Free energy of the Ising antiferromagnet in a field on the medial martini lattice

The infinite medial martini lattice has sites A to F in each cell (x,y). The bonds are A–B, A–C, A–E(1,−1), A–F(0,−1), B–C, B–D, B–E, C–D, C–F, D–E, D–F, E–F(−1,0) and their translates, where a bare letter means cell 0. Each site has a spin + or −, and δᵢⱼ is 1 for equal spins and 0 otherwise, while uᵢ is 1 for + and 0 for −. The Boltzmann weight has a factor (3/5)^δᵢⱼ for each bond and 5^uᵢ for each site. Up to a shift of the energy's zero, that is H = −ΣJσᵢσⱼ − hΣσᵢ with βJ = −0.255 and βh = 0.805. Z sums these weights on a box of N sites with free boundaries. Bound p = lim (ln Z)/N, which is −βf per site.

Bounds are rounded outwards (lower ones down, upper ones up). Gaps and percentages come from the printed numbers.

Give the states +, − independent probabilities (7/10, 3/10) on every site. By Gibbs–Bogoliubov, p is at least any state's entropy plus its mean log weight, here 0.6109 + (29/25) ln(3/5) + (7/10) ln 5, so p ≥ 1.1449.

Order the sites by y, then x, then letter, and write the weight as a product of one factor W per site, which depends on that site and on a few earlier ones, its shield. Summing over the last site turns its W into a number R(shield), and so on backwards, so each site multiplies Z by between min R and max R. Moving a positive factor from some sites in one W to their translates in another leaves p unchanged, and can make R more even. Each site is numbered 0, and its shield 1, 2, … is the first k of its list, but always includes those before the semicolon, with which it interacts.
A: E(1,−1), F(0,−1); F(−1,0), E(2,−1), F(1,−1), E(3,−1), F(2,−1), E(−1,0)
B: A; F(−1,0), E(2,−1), F(1,−1), E(−1,0), F(−2,0), E(3,−1), F(2,−1)
C: B, A; F(−1,0), E(2,−1), F(1,−1), E(3,−1), F(2,−1), E(−1,0)
D: C, B; F(−1,0), E(2,−1), F(1,−1), E(3,−1), F(2,−1), E(−1,0)
E: D, B, F(−1,0); E(−1,0), F(−2,0), C, E(−2,0), F(−3,0)
F: D, C; E(2,−1), F(1,−1), E(3,−1), F(2,−1), E, F(−1,0)

With nothing moved, only the sites that interact with site 0 matter.
A: W = (3/5)^(δ₀₁ + δ₀₂) · 5^u₀, so R(++) = 9/5 + 1 = 14/5, R(+−) = R(−+) = 3 + 3/5 = 18/5, R(−−) = 5 + 9/25 = 134/25.
B: W = (3/5)^δ₀₁ · 5^u₀, so R(+) = 3 + 1 = 4, R(−) = 5 + 3/5 = 28/5.
C: W = (3/5)^(δ₀₁ + δ₀₂) · 5^u₀, so R(++) = 9/5 + 1 = 14/5, R(+−) = R(−+) = 3 + 3/5 = 18/5, R(−−) = 5 + 9/25 = 134/25.
D: W = (3/5)^(δ₀₁ + δ₀₂) · 5^u₀, so R(++) = 9/5 + 1 = 14/5, R(+−) = R(−+) = 3 + 3/5 = 18/5, R(−−) = 5 + 9/25 = 134/25.
E: W = (3/5)^(δ₀₁ + δ₀₂ + δ₀₃) · 5^u₀, so R(+++) = 27/25 + 1 = 52/25, R(++−) = R(+−+) = R(−++) = 9/5 + 3/5 = 12/5, R(+−−) = R(−+−) = R(−−+) = 3 + 9/25 = 84/25, R(−−−) = 5 + 27/125 = 652/125.
F: W = (3/5)^(δ₀₁ + δ₀₂) · 5^u₀, so R(++) = 9/5 + 1 = 14/5, R(+−) = R(−+) = 3 + 3/5 = 18/5, R(−−) = 5 + 9/25 = 134/25.
Hence 14/5 × 4 × 14/5 × 14/5 × 52/25 × 14/5 ≤ e^(6p) ≤ 134/25 × 28/5 × 134/25 × 134/25 × 652/125 × 134/25, and 1.039 ≤ p ≤ 1.682.

At k = 1, move factors from 1 of A to 0 of E; 2 of A to 0 of F; 2 of C to 0 of A; 1 of C to 0 of B; 2 of D to 0 of B; 2 of E to 0 of B; 1 of E to 0 of D; 3 of E to 0 of F; 2 of F to 0 of C and 1 of F to 0 of D.
A: W = (3/5)^(δ₀₁ + δ₀₂) · 5^u₀ · (4/3)^(−u₀ + u₁ + u₂), so R(++) = 12/5 + 16/9 = 188/45, R(+−) = R(−+) = 3 + 4/5 = 19/5, R(−−) = 15/4 + 9/25 = 411/100.
B: W = (3/5)^δ₀₁ · 5^u₀ · (3/4)^(3u₀), so R(+) = 81/64 + 1 = 145/64, R(−) = 135/64 + 3/5 = 867/320.
C: W = (3/5)^(δ₀₁ + δ₀₂) · 5^u₀ · (4/3)^(u₁ + u₂) · (4/5)^u₀, so R(++) = 64/25 + 16/9 = 976/225, R(+−) = R(−+) = 16/5 + 4/5 = 4, R(−−) = 4 + 9/25 = 109/25.
D: W = (3/5)^(δ₀₁ + δ₀₂) · 5^u₀ · (4/3)^(−u₀ + u₂) · (4/5)^u₀, so R(++) = 36/25 + 4/3 = 208/75, R(+−) = 9/5 + 3/5 = 12/5, R(−+) = 12/5 + 4/5 = 16/5, R(−−) = 3 + 9/25 = 84/25.
E: W = (3/5)^(δ₀₁ + δ₀₂ + δ₀₃) · 5^u₀ · (3/4)^(u₀ − u₁ − u₂ − u₃), so R(+++) = 48/25 + 64/27 = 2896/675, R(++−) = R(+−+) = R(−++) = 12/5 + 16/15 = 52/15, R(+−−) = R(−+−) = R(−−+) = 3 + 12/25 = 87/25, R(−−−) = 15/4 + 27/125 = 1983/500.
F: W = (3/5)^(δ₀₁ + δ₀₂) · 5^u₀ · (3/4)^(2u₀) · (5/4)^(u₁ + u₂), so R(++) = 405/256 + 25/16 = 805/256, R(+−) = R(−+) = 135/64 + 3/4 = 183/64, R(−−) = 45/16 + 9/25 = 1269/400.
Hence 19/5 × 145/64 × 4 × 12/5 × 52/15 × 183/64 ≤ e^(6p) ≤ 188/45 × 867/320 × 109/25 × 84/25 × 2896/675 × 1269/400, and 1.118 ≤ p ≤ 1.287.

Next, arbitrary moved factors are optimized for each side separately, the lower one by a local search. The upper bound is then the Markov entropy decomposition, which replaces the entropy per site by that of a site given its shield. Gaps are relative to Δ = p − 0.9870, the gain over uniformly random states, which is 0.197 at the midpoint of the best bounds.
k | shield states | p ≥ | p ≤ | gap/Δ | time
1 | 26 | 1.178 | 1.190 | 6.1% | 0.2 s
2 | 28 | 1.1806 | 1.1894 | 4.5% | 0.2 s
3 | 48 | 1.18437 | 1.18457 | 0.10% | 0.2 s
4 | 96 | 1.184436 | 1.184488 | 0.026% | 0.2 s
5 | 192 | 1.1844592 | 1.1844608 | 0.00081% | 0.3 s
6 | 384 | 1.1844594 | 1.1844606 | 0.00061% | 0.4 s
7 | 768 | 1.18445949 | 1.18446035 | 0.00044% | 0.9 s
8 | 1,536 | 1.18445990 | 1.18446010 | 0.00010% | 4 s

The Bethe approximation, 1.1909, lies 3.3% of Δ above the best upper bound. At k = 6, the upper bound is 1.682 with nothing moved, 1.2372 with one-site factors, 1.184897 with pairs, 1.1844609 with triples and 1.1844606 with four-site factors, as with all factors.

The local distribution that attains the k = 8 upper bound has, uncertified, ⟨δᵢⱼ⟩ = 0.492 and ⟨uᵢ⟩ = 0.678, against 0.580 and 0.700 in the product state. With the weight 5^(uᵢ) changed to w^(uᵢ), w = 2500/501 gives p ≤ 1.18310466 and w = 501/100 gives p ≤ 1.18581596. As p is convex in ln w, with slope ⟨uᵢ⟩, chords to p ≥ 1.18445990 prove 0.67829 ≤ ⟨uᵢ⟩ ≤ 0.67871, averaged over sites.